A one-particle bond with moving nuclei: masses 9, 6 and 1 and charges 1/2, 1/2 and −1

In the 3D continuum (ħ = 1), three particles with masses 9, 6 and 1 and charges 1/2, 1/2 and −1 have
H = p₁²/18 + p₂²/12 + p₃²/2 + 1/(4r₁₂) − 1/(2r₁₃) − 1/(2r₂₃).
E is the bottom of the spectrum at zero total momentum.

Final and intermediate bounds are rounded outwards (lower ones down, upper ones up) unless uncertified, with their coefficients and those of P rounded in the safe direction. Gaps come from the printed bounds.

1. Trial states. Any state's mean energy bounds E from above. With R = r₁₂, take ψ² = Rⁿ exp(−r₁₃ − r₂₃ − (b − 1)R). Integrating out particle 3 leaves R the weight (3 + 3R + R²)Rⁿ⁺²e^(−bR), and a factor 1/r₁₃ replaces the bracket by 3 + 3R. Below, the integrals are in units of n!/bⁿ⁺¹. By parts, ψ = e^(−F) has ⟨pᵢ²⟩ = ⟨∇ᵢ²F⟩/2. With ⟨1/r₂₃⟩ = ⟨1/r₁₃⟩, that gives ⟨p₃²⟩ = ⟨1/r₁₃⟩ and ⟨p₁²⟩ = ⟨p₂²⟩ = ⟨2/r₁₃ + 2(b − 1)/R − n/R²⟩/4. The kinetic energy is T = (41/72)⟨1/r₁₃⟩ + (2(b − 1)⟨1/R⟩ − n⟨1/R²⟩)/28.8, and the net attraction is V = ⟨1/r₁₃⟩ − (1/4)⟨1/R⟩. The best dilation gives −V²/(4T). A scan up to n = 24 suggests the last of these:
n = 0, b = 1.46: the norm is 6/1.46² + 18/1.46³ + 24/1.46⁴ ≈ 13.88061, and ⟨1/r₁₃⟩ ≈ (6/1.46² + 18/1.46³)/13.88061 ≈ 0.619468 and ⟨1/R⟩ ≈ (3/1.46 + 6/1.46² + 6/1.46³)/13.88061 ≈ 0.489713.
So T ≤ 0.36840, V ≥ 0.49703 and E ≤ −0.49703²/(4·0.36840) ≤ −0.16764.
n = 2, b = 2.4: the norm is 36/2.4² + 180/2.4³ + 360/2.4⁴ ≈ 30.12153, and ⟨1/r₁₃⟩ ≈ (36/2.4² + 180/2.4³)/30.12153 ≈ 0.639769, ⟨1/R⟩ ≈ (9/2.4 + 36/2.4² + 60/2.4³)/30.12153 ≈ 0.476081 and ⟨1/R²⟩ ≈ (3 + 9/2.4 + 12/2.4²)/30.12153 ≈ 0.293256.
So T ≤ 0.39024, V ≥ 0.52074 and E ≤ −0.52074²/(4·0.39024) ≤ −0.17372.

2. Fixed nuclei, from below. Dropping p₁² and p₂² can only lower E (Brattsev and Epstein). With r₁ and r₂ for r₁₃ and r₂₃, in units of length 2, E is at least 1/4 times the least value of ε + 0.5/R, where ε is the lowest level of h = −∇²/2 − 1/r₁ − 1/r₂ with centres R apart. Put ξ = (r₁ + r₂)/R, η = (r₂ − r₁)/R, x = η² and ψ = (ξ + c)^σ·e^(−pξ)P(x), with σ = 2R/(2p) − 1. Then hψ/ψ + 2p²/R² = (GP/P − f)/(2r₁r₂), where y = 1/(ξ + c),
f = σ[2pc + σ + 1 − 2(p(c² − 1) + cσ)y + (σ − 1)(c² − 1)y²] and GP = (1 − x)(p²P − 2P′ − 4xP″) + 4xP′.
By Barta's inequality, P > 0 and GP ≥ P·max f prove that h is at least −2p²/R². P comes from the power series, and a polynomial is nonnegative on [0, 1] if its coefficients' running sums are.
R = 0.82, p = 0.723: σ = 1.64/1.446 − 1 ≈ 0.13416, and c = 0.93 gives f ≤ 0.3326 − 0.0072y + 0.0157y² ≤ 0.3331 for 0 < y ≤ 1/1.93. P = 1 + 0.094x has GP − 0.3331P = 0.001629 + 0.059096126x − 0.049136526x² ≥ 0. So R²ε ≥ −1.045458.
R = 1.3, p = 1.07: σ = 2.6/2.14 − 1 ≈ 0.21495, and c = 0.9 gives f ≤ 0.676 + 0.005y + 0.033y² ≤ 0.688 for 0 < y ≤ 1/1.9. P = 1 + 0.22x has GP − 0.688P = 0.0169 + 0.275618x − 0.251878x² ≥ 0. So R²ε ≥ −2.2898.
R = 2.7, p = 1.88: σ = 5.4/3.76 − 1 ≈ 0.43617, and c = 0.9 gives f ≤ 2.103 − 0.030y + 0.047y² ≤ 2.103 for 0 < y ≤ 1/1.9. P = 1 + 0.71x + 0.14x² has GP − 2.103P = 0.0114 + 0.061894x + 0.490972x² − 0.494816x³ ≥ 0. So R²ε ≥ −7.0688.

3. Between those distances. R²ε is concave, since in units of R the operator R²h is linear in R. So it lies above its chords, and for U = ε + 0.5/R:
R ≤ 0.50: the united atom gives R²ε ≥ −2R², and U ≥ −1.
0.50 to 0.82: R²ε ≥ 0.352 − 1.705R, so U ≥ 0.352/R² − 1.205/R ≥ −1.032, with the minimum at R ≈ 0.584.
0.82 to 1.3: R²ε ≥ 1.080 − 2.593R, so U ≥ 1.080/R² − 2.093/R ≥ −1.015, with the minimum at R ≈ 1.03.
1.3 to 2.7: R²ε ≥ 2.148 − 3.414R, so U ≥ 2.148/R² − 2.914/R ≥ −0.989, with the minimum at R ≈ 1.47.
R ≥ 2.7: ε rises with R (Lieb and Simon), so U ≥ −7.0688/2.7² ≥ −0.970.
So E ≥ −(1/4)·1.032 = −0.258.

Result: −0.258 ≤ E ≤ −0.17372. The gap is 48.5% of the trial state's total binding, 0.17372. The continuum starts with the atom of particles 1 and 3, at −0.9·(1/2)²/2 = −9/80. So the system is bound by at least 0.06122, against 0.05514 from n = 0. The exact fixed-nucleus curve, which guided each R and p, would give −0.238 as the lower bound (uncertified).

Second case. Three particles with masses 9, 6 and 1 and charges 2/3, 2/3 and −1 have
H = p₁²/18 + p₂²/12 + p₃²/2 + 4/(9r₁₂) − 2/(3r₁₃) − 2/(3r₂₃).

1. Trial states. The kinetic energy is T = (41/72)⟨1/r₁₃⟩ + (2(b − 1)⟨1/R⟩ − n⟨1/R²⟩)/28.8, and the net attraction is V = (4/3)⟨1/r₁₃⟩ − (4/9)⟨1/R⟩. The best dilation gives −V²/(4T). A scan up to n = 24 suggests the last of these:
n = 0, b = 1.3: the norm is 6/1.3² + 18/1.3³ + 24/1.3⁴ ≈ 20.14635, and ⟨1/r₁₃⟩ ≈ (6/1.3² + 18/1.3³)/20.14635 ≈ 0.582899 and ⟨1/R⟩ ≈ (3/1.3 + 6/1.3² + 6/1.3³)/20.14635 ≈ 0.426330.
So T ≤ 0.34082, V ≥ 0.58771 and E ≤ −0.58771²/(4·0.34082) ≤ −0.2533.
n = 1, b = 1.7: the norm is 18/1.7² + 72/1.7³ + 120/1.7⁴ ≈ 35.2510, and ⟨1/r₁₃⟩ ≈ (18/1.7² + 72/1.7³)/35.2510 ≈ 0.59242, ⟨1/R⟩ ≈ (6/1.7 + 18/1.7² + 24/1.7³)/35.2510 ≈ 0.41539 and ⟨1/R²⟩ ≈ (3 + 6/1.7 + 6/1.7²)/35.2510 ≈ 0.24412.
So T ≤ 0.34907, V ≥ 0.60527 and E ≤ −0.60527²/(4·0.34907) ≤ −0.2623.
n = 3, b = 2.5: the norm is 60/2.5² + 360/2.5³ + 840/2.5⁴ = 54.144, and ⟨1/r₁₃⟩ ≈ (60/2.5² + 360/2.5³)/54.144 ≈ 0.602837, ⟨1/R⟩ ≈ (12/2.5 + 60/2.5² + 120/2.5³)/54.144 ≈ 0.407801 and ⟨1/R²⟩ ≈ (3 + 12/2.5 + 20/2.5²)/54.144 ≈ 0.203162.
So T ≤ 0.36460, V ≥ 0.62253 and E ≤ −0.62253²/(4·0.36460) ≤ −0.2657.

2. Fixed nuclei, from below. With r₁ and r₂ for r₁₃ and r₂₃, in units of length 3/2, and since 2/3 > 0.666, E is at least 4/9 times the least value of ε + 0.666/R, where ε is the lowest level of h = −∇²/2 − 1/r₁ − 1/r₂ with centres R apart.
R = 0.92, p = 0.798: σ = 1.84/1.596 − 1 ≈ 0.15288, and c = 0.93 gives f ≤ 0.4032 − 0.0105y + 0.0175y² ≤ 0.4032 for 0 < y ≤ 1/1.93. P = 1 + 0.116x has GP − 0.4032P = 0.001604 + 0.086294064x − 0.073869264x² ≥ 0. So R²ε ≥ −1.273608.
R = 2, p = 1.49: σ = 4/2.98 − 1 ≈ 0.34228, and c = 0.9 gives f ≤ 1.378 − 0.017y + 0.043y² ≤ 1.381 for 0 < y ≤ 1/1.9. P = 1 + 0.41x + 0.05x² has GP − 1.381P = 0.0191 − 0.016069x + 0.131714x² − 0.111005x³ ≥ 0. So R²ε ≥ −4.4402.
R = 4.1, p = 2.58: σ = 8.2/5.16 − 1 ≈ 0.58915, and c = 0.896 gives f ≤ 3.661 − 0.022y + 0.048y² ≤ 3.663 for 0 < y ≤ 1/1.896. P = 1 + 1.49x + 0.56x² + 0.09x³ has GP − 3.663P = 0.0134 + 0.023766x + 0.258268x² + 0.321822x³ − 0.599076x⁴ ≥ 0. So R²ε ≥ −13.3128.

3. Between those distances. R²ε is concave, since in units of R the operator R²h is linear in R. So it lies above its chords, and for U = ε + 0.666/R:
R ≤ 0.58: the united atom gives R²ε ≥ −2R², and U ≥ −0.852.
0.58 to 0.92: R²ε ≥ 0.352 − 1.768R, so U ≥ 0.352/R² − 1.102/R ≥ −0.863, with the minimum at R ≈ 0.639.
0.92 to 2: R²ε ≥ 1.424 − 2.933R, so U ≥ 1.424/R² − 2.267/R ≥ −0.903, with the minimum at R ≈ 1.26.
2 to 4.1: R²ε ≥ 4.011 − 4.226R, so U ≥ 4.011/R² − 3.56/R ≥ −0.790, with the minimum at R ≈ 2.25.
R ≥ 4.1: ε rises with R (Lieb and Simon), so U ≥ −13.3128/4.1² ≥ −0.792.
So E ≥ −(4/9)·0.903 = −301/750 ≥ −0.4014.

Result: −0.4014 ≤ E ≤ −0.2657. The gap is 51.1% of the trial state's total binding, 0.2657. The continuum starts with the atom of particles 1 and 3, at −0.9·(2/3)²/2 = −0.2. So the system is bound by at least 0.0657, against 0.0533 from n = 0. The exact fixed-nucleus curve would give −0.360 as the lower bound (uncertified).